Bounds on the magnetization curve of the spin-1 Heisenberg antiferromagnet on a partly triangle-decorated star lattice, J = (1, 1/2, 3/4)

Spins 1 sit on the infinite star lattice with an extra site joined to both ends of each bond of one kind. Its 2D cell has twelve sites (A1 to A6, B1 to B6), and A5(0,−1) is A5 shifted by (0,−1) cells. Each cell's 21 bonds form three symmetry classes:
class 1, J₁ = 1: A1–A2, A1–A3, A2–A3, A4–A5, A4–A6, A5–A6 (original bonds, making triangles)
class 2, J₂ = 1/2: A1–B1, A1–B4, A2–B1, A2–B2, A3–B2, A3–B4, A4–B3, A4–B5, A5–B3, A5–B6, A6–B5, A6–B6 (making hexagons)
class 3, J₃ = 3/4: A1–A5(0,−1), A2–A4, A3–A6(−1,0) (original bonds, making dimers)
H = Σ J Sᵢ·Sⱼ − h Σ Sᶻᵢ counts each bond once, with ħ = 1. Bound the ground-state energy per site e at every h ≥ 0, and the field h* at which all spins become polarized.

Decimal bounds and ranges are rounded outwards (lower ends down, upper ends up). Gaps and the trial energy's size come from the rounded bounds.

Let c₁, c₂, c₃ be the mean of ⟨S·S⟩ over each class, and m that of ⟨Sᶻ⟩, which by site letter is m = (1/2)m(A) + (1/2)m(B). Then e = (1/2)c₁ + (1/2)c₂ + (3/16)c₃ − hm. A piece with total spin T has Tᶻ ≤ T, so any rising line under its levels, plotted against T, is an operator inequality in Tᶻ. Averaged over the piece's symmetry copies, it holds for these means in any state. S₁, S₂, … are a piece's spins as listed, and a sum of spins shares its letter with its quantum number.

The bond A1–A2 has levels −2, −1, 1 at T = 0, 1, 2, so c₁ ≥ max[−2, 2m(A) − 2, 4m(A) − 3].
The bond A1–B1 likewise gives c₂ ≥ max[−2, m(A) + m(B) − 2, 2m(A) + 2m(B) − 3].
The bond A1–A5(0,−1) likewise gives c₃ ≥ max[−2, 2m(A) − 2, 4m(A) − 3].
(a) On the triangle {A1, A2, B1}, T = S₁+S₂+S₃ gives S₁·S₂ + S₁·S₃ + S₂·S₃ = (1/2)T(T+1) − 3. Its lowest level for each T is −3, −2, 0, 3 at T = 0, 1, 2, 3, and Tᶻ averages to 2m(A) + m(B). So
  c₁ + 2c₂ ≥ max[−3, 2m(A) + m(B) − 3, 4m(A) + 2m(B) − 4, 6m(A) + 3m(B) − 6].
(b) The triangle {A1, A2, A3} has the levels of (a), and Tᶻ averages to 3m(A). So
  3c₁ ≥ max[−3, 3m(A) − 3, 6m(A) − 4, 9m(A) − 6].
(c) On the 5-site piece {A1, A5(0,−1), A2, A3, B1}, K = S₄+S₅, L = S₃+K, M = S₂+L and T = S₁+M give 2S₁·M + S₃·K = T(T+1) − M(M+1) + (1/2)L(L+1) − (1/2)K(K+1) − 3. Its lowest level for each T is −7, −9, −9, −8, 0, 10 at T = 0, 1, 2, 3, 4, 5, and Tᶻ averages to 4m(A) + m(B). So
  5c₁ + 3c₂ + 2c₃ ≥ max[−9, 4m(A) + m(B) − 11, 32m(A) + 8m(B) − 32, 40m(A) + 10m(B) − 40].

Minimizing e under these, with c₁ ≤ 1, c₂ ≤ 1, c₃ ≤ 1, |m(A)| ≤ 1 and |m(B)| ≤ 1, gives a broken line:
h | optimal c₁, c₂, c₃ | optimal m(A), m(B) | e ≥
0 to 4/7 | −1/7, −10/7, −2 | −1/2, 1 | −65/56 − (1/4)h
4/7 to 37/28 | −4/7, −5/7, −2 | 0, 1 | −57/56 − (1/2)h
37/28 to 13/4 | −8/9, −1/3, −16/9 | 1/9, 1 | −17/18 − (5/9)h
13/4 to 15/4 | −2/3, 0, −4/3 | 1/3, 1 | −7/12 − (2/3)h
15/4 to 11/2 | −1/3, 1/6, −1 | 1/2, 1 | −13/48 − (3/4)h
11/2 to 6 | 0, 1/2, −1/3 | 2/3, 1 | 3/16 − (5/6)h
above 6 | 1, 1, 1 | 1, 1 | 19/16 − h
As e is concave in h, and its slope is at least −1, only the corners need proof, each by a positive combination of the inequalities. For example:
  h = 0: e = (5/112)c₃ + (1/7)(c₁ + 2c₂) + (1/14)(5c₁ + 3c₂ + 2c₃) ≥ −5/56 − 3/7 − 9/14 = −65/56
  h = 13/4: e = (9/8)(−m(B)) + (3/16)(c₃ − 2m(A)) + (1/4)(c₁ + 2c₂ − 4m(A) − 2m(B)) + (1/4)(c₁ − m(A)) ≥ −9/8 − 3/8 − 1 − 1/4 = −11/4
  h = 6: e = (9/4)(−m(B)) + (3/16)(c₃ − 4m(A)) + (1/4)(c₁ + 2c₂ − 6m(A) − 3m(B)) + (1/4)(c₁ − 3m(A)) ≥ −9/4 − 9/16 − 3/2 − 1/2 = −77/16

Trial states give upper bounds. In the cone state the spins have azimuth 0° at A1, 120° at A2, 240° at A3, 300° at A4, 180° at A5, 60° at A6, 240° at B1, 0° at B2, 60° at B3, 120° at B4, 180° at B5, 300° at B6 in every cell, and one polar angle θ. So e ≤ −(11/16) sin²θ + (19/16) cos²θ − h cos θ, which is least at cos θ = (4/15)h, up to 1.
State 1 has each class-1 triangle at its lowest level with T = Tᶻ = 0, and the other spins up: c₁ = −1, c₂ = 0, c₃ = 0 and m = 1/2, so e ≤ −1/2 − (1/2)h.
State 2 has each class-1 triangle at its lowest level with T = Tᶻ = 1, shared equally by its sites, and the other spins up: c₁ = −2/3, c₂ = 1/3, c₃ = 1/9 and m = 2/3, so e ≤ −7/48 − (2/3)h.
State 3 has each class-1 triangle at its lowest level with T = Tᶻ = 2, shared equally by its sites, and the other spins up: c₁ = 0, c₂ = 2/3, c₃ = 4/9 and m = 5/6, so e ≤ 5/12 − (5/6)h.
State 4 has all spins up: c₁ = 1, c₂ = 1, c₃ = 1 and m = 1, so e ≤ 19/16 − h.

The pieces are added one at a time below. Gaps are relative to 0.687, the size of the trial energy at h = 0. The last column is what the inequalities allow once e is at most the trial energy, before that is rounded.
h | e ≥ from bonds | with (a) | with (b) | with (c) | e ≤ | gap | m over its saturated value
0 | −2.375 | −1.625 | −1.375 | −1.161 | −0.687 (cone) | 69% | ≤ 0.64
1 | −2.375 | −1.875 | −1.625 | −1.518 | −1.000 (state 1) | 75% | ≤ 0.76
2 | −2.875 | −2.375 | −2.125 | −2.056 | −1.500 (state 1) | 81% | 0.16 to 0.83
3 | −3.375 | −2.875 | −2.625 | −2.612 | −2.145 (state 2) | 68% | 0.34 to 0.89
4 | −3.875 | −3.438 | −3.271 | −3.271 | −2.916 (state 3) | 52% | 0.47 to 0.95
5 | −4.438 | −4.188 | −4.021 | −4.021 | −3.812 (state 4) | 30% | 0.60 to 1.00

Above h = 6 the lower bound equals the polarized state's energy, so h* ≤ 6. The cone is lower than that state up to h = 15/4. Small tilts εu, with u = 0, 8, −8, −8, 0, 8, −1, 0, 1, 1, 0, −1 on A1, A2, A3, A4, A5, A6, B1, B2, B3, B4, B5, B6, do better. As Σ(uᵢ − uⱼ)² is 768, 584 and 512 by class, they change a cell's energy by ε²/2 times hΣSᵢuᵢ² − ΣJSᵢSⱼ(uᵢ − uⱼ)² = 260h − 1444, which is negative for h < 361/65. So 5.553 ≤ h* ≤ 6.000.